Three quarks of masses 1, 5 and 8 with linear forces alone

In the 3D continuum (ħ = 1), with no exchange symmetry imposed, H = p₁²/2 + p₂²/10 + p₃²/16 + Σ rᵢⱼ. Bound the lowest energy E at zero total momentum.

Final and intermediate bounds are rounded outwards (lower ones down, upper ones up), with their coefficients rounded in the safe direction. Gaps come from the printed numbers.

1. Sharing the kinetic energy. Each of these momenta is conjugate to its pair's separation, and is squared using p₁ + p₂ + p₃ = 0:
k₁₂ = 3p₁/4 − p₂/4, k₁₂² = 3p₁²/4 + p₂²/4 − 3p₃²/16
k₁₃ = 0.8p₁ − p₃/5, k₁₃² = 0.8p₁² − 0.16p₂² + p₃²/5
k₂₃ = p₂/2 − p₃/2, k₂₃² = −p₁²/4 + p₂²/2 + p₃²/2
The kinetic energy is at least 5k₁₂²/14 + 95k₁₃²/288 + 8k₂₃²/63, term by term:
p₁²: (3/4)(5/14) + 0.8·(95/288) − (1/4)(8/63) = 1/2
p₂²: (1/4)(5/14) − 0.16·(95/288) + (1/2)(8/63) = 0.1
p₃²: −(3/16)(5/14) + 0.2·(95/288) + (1/2)(8/63) = 1/16

2. The pairs. H is at least the sum of three pair Hamiltonians, each its ak² plus its potential. If φu > 0 and Q = r(h − ε)(φu)/φ ≥ 0, then h ≥ ε, by Barta's inequality. The polynomial u is the series solution of Q = 0, cut off and rounded down.
As 5/14 ≥ 1/2.8, pair 12 is at least h/2.8, with h = −∇² + 2.8r.
ε = 4.51, φ = exp(−2.7r): Q = −ru″ − (2 − 5.4r)u′ + (5.4 − 11.8r + 2.8r²)u.
Then u = 1 + 2.7r + 2.89r² + 1.47r³ gives Q ≥ 0.02r + 0.118r² + 5.21r³ − 9.254r⁴ + 4.116r⁵ ≥ 0, as 9.254² ≤ 4·5.21·4.116.
As 95/288 ≥ 1/3.04, pair 13 is at least h/3.04, with h = −∇² + 3.04r.
ε = 4.77, φ = exp(−2.8r): Q = −ru″ − (2 − 5.6r)u′ + (5.6 − 12.61r + 3.04r²)u.
Then u = 1 + 2.8r + 3.125r² + 1.686r³ gives Q ≥ 6.8721r³ − 11.761r⁴ + 5.1254r⁵ ≥ 0, as 11.761² ≤ 4·6.8721·5.1254.
As 8/63 ≥ 1/7.88, pair 23 is at least h/7.88, with h = −∇² + 7.88r.
ε = 9.00, φ = exp(−3.8r): Q = −ru″ − (2 − 7.6r)u′ + (7.6 − 23.44r + 7.88r²)u.
Then u = 1 + 3.8r + 5.72r² + 4.10r³ gives Q ≥ 0.024r² + 20.50r³ − 51.04r⁴ + 32.30r⁵ ≥ 0, as 51.04² ≤ 4·20.50·32.30.
So E ≥ 4.51/2.8 + 4.77/3.04 + 9.00/7.88 ≥ 4.321.

3. A Gaussian. Take ψ = exp(−(r₁₂² + r₁₃² + 3r₂₃²)/2), and read its coefficients as conductances, with Laplacian
L = [2, −1, −1; −1, 4, −3; −1, −3, 4].
With node 3 grounded, its inverse is [4, 1; 1, 2]/7.
The resistances Rᵢⱼ are 4 (12), 4 (13) and 2 (23), over 7. Each component of rᵢⱼ has the variance Rᵢⱼ/2, so ⟨r⟩ = 2√(R/π) and ⟨1/r⟩ = 2/√(πR), while ⟨pᵢ²⟩ = 3Lᵢᵢ/2. The kinetic energy is (3/4)(2 + 4/5 + 4/8) = 2.475, and Σ⟨r⟩ = 2(√4 + √4 + √2)/√(7π) ≤ 2.3091.

4. The upper bound. Stretching that state by t gives ⟨H⟩ ≤ 2.475/t² + 2.3091t. At t = 1.3, E ≤ 4.467.

Result: 4.321 ≤ E ≤ 4.467. The gap is 10.0% of the trial state's kinetic energy, 2.475/1.3² ≈ 1.46. Exact pair levels, which guided each ε, would give 4.448, and a basis of Gaussians gives 4.455 (both uncertified).

Second case. With no exchange symmetry imposed, H = p₁²/2 + p₂²/10 + p₃²/16 + Σ (rᵢⱼ − 1/(10rᵢⱼ)).

1. Sharing the kinetic energy. As in the last case.

2. The pairs.
As 5/14 ≥ 1/2.8, pair 12 is at least h/2.8, with h = −∇² − 0.28/r + 2.8r.
ε = 4.18, φ = exp(−2.8r): Q = −ru″ − (2 − 5.6r)u′ + (5.32 − 12.02r + 2.8r²)u.
Then u = 1 + 2.66r + 2.83r² + 1.46r³ gives Q ≥ 0.0472r + 0.0584r² + 5.726r³ − 9.626r⁴ + 4.088r⁵ ≥ 0, as 9.626² ≤ 4·5.726·4.088.
As 95/288 ≥ 1/3.04, pair 13 is at least h/3.04, with h = −∇² − 0.304/r + 3.04r.
ε = 4.39, φ = exp(−2.8r): Q = −ru″ − (2 − 5.6r)u′ + (5.296 − 12.23r + 3.04r²)u.
Then u = 1 + 2.64r + 2.75r² + 1.34r³ gives Q ≥ 0.016 + 0.03544r + 0.0368r² + 4.001r³ − 8.029r⁴ + 4.073r⁵ ≥ 0, as 8.029² ≤ 4·4.001·4.073.
As 8/63 ≥ 1/7.88, pair 23 is at least h/7.88, with h = −∇² − 0.788/r + 7.88r.
ε = 7.63, φ = exp(−4r): Q = −ru″ − (2 − 8r)u′ + (7.212 − 23.63r + 7.88r²)u.
Then u = 1 + 3.60r + 5.18r² + 3.58r³ gives Q ≥ 0.012 + 0.0532r + 0.09016r² + 17.70r³ − 43.78r⁴ + 28.21r⁵ ≥ 0, as 43.78² ≤ 4·17.70·28.21.
So E ≥ 4.18/2.8 + 4.39/3.04 + 7.63/7.88 ≥ 3.905.

3. A Gaussian. Take ψ = exp(−(2r₁₂² + 2r₁₃² + 7r₂₃²)/2), and read its coefficients as conductances, with Laplacian
L = [4, −2, −2; −2, 9, −7; −2, −7, 9].
With node 3 grounded, its inverse is [9, 2; 2, 4]/32.
The resistances Rᵢⱼ are 9 (12), 9 (13) and 4 (23), over 32. The kinetic energy is (3/4)(4 + 9/5 + 9/8) = 5.19375, Σ⟨1/r⟩ = 2√(32/π)·(1/√9 + 1/√9 + 1/√4) ≥ 7.4469, and Σ⟨r⟩ = 2(√9 + √9 + √4)/√(32π) ≤ 1.5958.

4. The upper bound. Stretching that state by t gives ⟨H⟩ ≤ 5.1938/t² + 1.5958t − 0.74469/t. At t = 1.8, E ≤ 4.062.

Result: 3.905 ≤ E ≤ 4.062. The gap is 9.8% of the trial state's kinetic energy, 5.19375/1.8² ≈ 1.60. Exact pair levels would give 4.030, and a basis of Gaussians gives 4.039 (both uncertified).